Valence bonds for a Heisenberg magnet on a star with four arms

Site i has spin sᵢ and spin vector Sᵢ (ħ = 1). Enclose the lowest level E₀ of total spin 1/2, for
  (a) H = S₁·S₂ + 4S₁·S₃ + S₁·S₄ + S₁·S₅, with all spins 1/2
  (b) H = 3S₁·S₂ + 3S₁·S₃ + S₁·S₄ + 3S₁·S₅, with all spins 1/2
  (c) H = 4S₁·S₂ + 5S₁·S₃ + S₁·S₄ + 5S₁·S₅, with all spins 1/2

Bounds, including those on percentages, are rounded outwards (lower ones down, upper ones up). Percentages come from the rounded numbers as printed.

(a) Let (i j) be the singlet ↑ᵢ↓ⱼ − ↓ᵢ↑ⱼ, and let the unpaired spin point up. A basis is a = (1 2)(3 4), b = (2 3)(4 5), c = (1 2)(4 5), d = (1 4)(2 3), e = (2 5)(3 4). The operator Tᵢⱼ = ½ − 2Sᵢ·Sⱼ is 1 minus the swap, and crossed bonds reduce by (1 3)(2 4) = (1 2)(3 4) + (1 4)(2 3) and (1 3)↑₂ = (1 2)↑₃ + (2 3)↑₁. It turns a, b, c, d, e into
  T₁₂: 2a, −c, 2c, −a, −a
  T₁₃: a + d, b + c, b + c, a + d, −a − b − c − d
  T₁₄: −d, −d, a + b + c + d + e, 2d, a + b + c + d + e
  T₁₅: a + e, b + d, −a − b − d − e, b + d, a + e
Here H = 7/4 + K/2 with K = −T₁₂ − 4T₁₃ − T₁₄ − T₁₅, and
  Ka = −7a − 3d − e
  Kb = −5b − 3c
  Kc = −4b − 7c
  Kd = −3a − b − 7d
  Ke = 3a + 3b + 3c + 3d − 2e

The characteristic polynomial is x⁵ + 28x⁴ + 286x³ + 1312x² + 2737x + 2116 = (x + 4)(x² + 12x + 23)². The lowest root is −6 − √13 ≈ −9.6056. Hence E₀ = −5/4 − √13/2 ≈ −3.0528. The best single pairing, (1 3)(2 4), has −3, so resonance supplies about 1.7% of E₀.

(b) Here H = 5/2 + K/2 with K = −3T₁₂ − 3T₁₃ − T₁₄ − 3T₁₅, and
  Ka = −12a − 2d − 3e
  Kb = −6b − 2d
  Kc = 2a − b − 10c + 2d + 2e
  Kd = −3b − 8d
  Ke = 2a + 2b + 2c + 2d − 4e

The characteristic polynomial is x⁵ + 40x⁴ + 616x³ + 4536x² + 15876x + 21168 = (x + 12)(x² + 14x + 42)². The factor x² + 14x + 42 first vanishes at −7 − √7 ≈ −9.65. The lowest root is −12. Hence E₀ = −7/2 = −3.5. The best single pairing, (1 5)(2 3), has −9/4, so resonance supplies about 36% of E₀. An eigenvector is 2a − c + d + e.

(c) Here H = 15/4 + K/2 with K = −4T₁₂ − 5T₁₃ − T₁₄ − 5T₁₅, and
  Ka = −18a − 4d − 5e
  Kb = −10b − c − 4d
  Kc = 4a − b − 14c + 4d + 4e
  Kd = −a − 5b − 12d
  Ke = 3a + 4b + 4c + 4d − 6e

The characteristic polynomial is x⁵ + 60x⁴ + 1374x³ + 14880x² + 75569x + 144420 = (x² + 20x + 87)(x³ + 40x² + 487x + 1660). At x = −18.74 − u, x³ + 40x² + 487x + 1660 is −(u³ + 16.22u² + 41.3628u + 0.131…), which has no zero for u ≥ 0, and at x = −18.73 it has the other sign, about 0.28. The factor x² + 20x + 87 first vanishes at −10 − √13 ≈ −13.61. So the lowest root lies between −18.74 and −18.73. Hence −5.62 ≤ E₀ ≤ −5.615. The best single pairing, (1 5)(2 3), has −15/4, so resonance supplies between 33% and 34% of E₀.